The second electron miniband of an InGaAs-based superlattice with four layers in 17.5 nm

At zero in-plane momentum, an electron's envelope u(z) has H = −(d/dz) p (d/dz) + V, with p = (38.1/m) meV nm² for a relative mass m. These model layers repeat without end:

layer | material | d (nm) | V (meV) | m
1 | In0.52Al0.48As | 2.5 | 520 | 0.075
2 | In0.53Ga0.47As | 6 | 0 | 0.043
3 | In0.52Al0.48As | 2 | 520 | 0.075
4 | In0.53Ga0.47As | 7 | 0 | 0.043

Enclose miniband 2 for all Bloch vectors, in meV.

All bounds are rounded outwards (lower ones down, upper ones up). Widths, gaps and percentages come from the printed bounds.

A free (Neumann) cut lets u jump, so it can only lower the levels. A hard (Dirichlet) one forces u = 0, and can only raise them. Neither leaves any dependence on the Bloch vector. Cutting all four interfaces leaves boxes with levels V + p(jπ/d)², from j = 0 if free and j = 1 if hard. Here p ≈ 508.0, 886.0, 508.0, 886.0 and pπ²/d² ≈ 802.2, 242.9, 1253, 178.5. Rounded outwards, the free levels start 0, 0, 178 and the hard ones 179, 243, 714.

Cutting through the middles of layers 1 and 3 leaves two wells.

between layers | lowest free levels ≥ | lowest hard levels ≤
1 and 3 | 84.3, 345.0 | 115.0, 476.1
3 and 1 | 69.8, 285.1 | 92.3, 379.2

Sorted, these put miniband 2 in [84.3, 115.0] and miniband 3 above 285.1, which proves a gap between them.

Each level is certified by a count. A layer's solution with end values u and w gives ⟨H − E⟩ = a(u² + w²) − 2buw, where q = √(|E − V|/p), a = pq cot qd and b = pq/sin qd (hyperbolic if E < V). Adding these forms gives an exact Schur complement, a cyclic matrix in which neighbouring interfaces couple by −b (the last by +b if u is antiperiodic). So the levels below E number Σ ⌊qd/π⌋, over layers with E > V, plus that matrix's negative pivots (Wittrick–Williams).

By Floquet theory the bottom of miniband 2 is the second antiperiodic level. At E = 98.1, with p and q unrounded in the later columns:

layer | E − V | q | qd | a | b
1 | −421.9 | 0.9113 | 2.278 | 472.78 | 95.87
2 | 98.1 | 0.3327 | 1.996 | −133.66 | 323.71
3 | −421.9 | 0.9113 | 1.823 | 487.78 | 153.64
4 | 98.1 | 0.3327 | 2.329 | −279.31 | 406.12

From the interface before layer 1, the diagonal is 193.47, 339.12, 354.12, 208.47 and the corner entry 406.12. These rounded entries have pivots 193, 292, −5.2, 149, of the same signs as the exact ones, so the count is 0 + 1 = 1 and the bottom is above 98.1.

The top of miniband 2 is the second periodic level. At E = 106.3:

layer | E − V | q | qd | a | b
1 | −413.7 | 0.9024 | 2.256 | 468.61 | 97.12
2 | 106.3 | 0.3464 | 2.078 | −170.63 | 351.14
3 | −413.7 | 0.9024 | 1.805 | 483.93 | 155.02
4 | 106.3 | 0.3464 | 2.425 | −352.03 | 467.02

From the interface before layer 1, the diagonal is 116.58, 297.98, 313.30, 131.90 and the corner entry −467.02. These rounded entries have pivots 117, 217, −255, −20.8, of the same signs as the exact ones, so the count is 0 + 2 = 2 and the top is below 106.3.

Bisecting on the same count gives the levels for each choice of cut:

cut at | bottom ≥ | top ≤ | excess over the last row's width | time
every interface | 0 | 243 | 2915% | –
every barrier | 84.3 | 115.0 | 281% | 0.2 s
middle of layer 1 only | 95.4 | 107.9 | 55% | 48 ms on average
middle of layer 2 only | 97 | 304 | 2468% | –
middle of layer 3 only | 90.5 | 109.6 | 137% | –
middle of layer 4 only | 80 | 305 | 2692% | –
no cut | 98.15 | 106.21 | – | 26 ms

The free cut in layer 3 loses about 7.7 at the bottom. Adding γu² just after it and subtracting γu² just before it changes nothing in the uncut crystal, but makes the bound 96.47 at γ = −270, 98.15 at γ = −540 and 92.99 at γ = −1100 meV nm. These γ are chosen from the uncut crystal's edge state, as about half, once and twice its p(du/dz)/u ≈ −535 there.

With no cut, the bottom is also at most 98.16 and the top at least 106.20, so the width lies in [8.04, 8.06]. Miniband 1 ends in [79.64, 79.65], so the gap below lies in [18.50, 18.52]. Miniband 3 starts in [304.38, 304.39], so the gap above lies in [198.17, 198.19].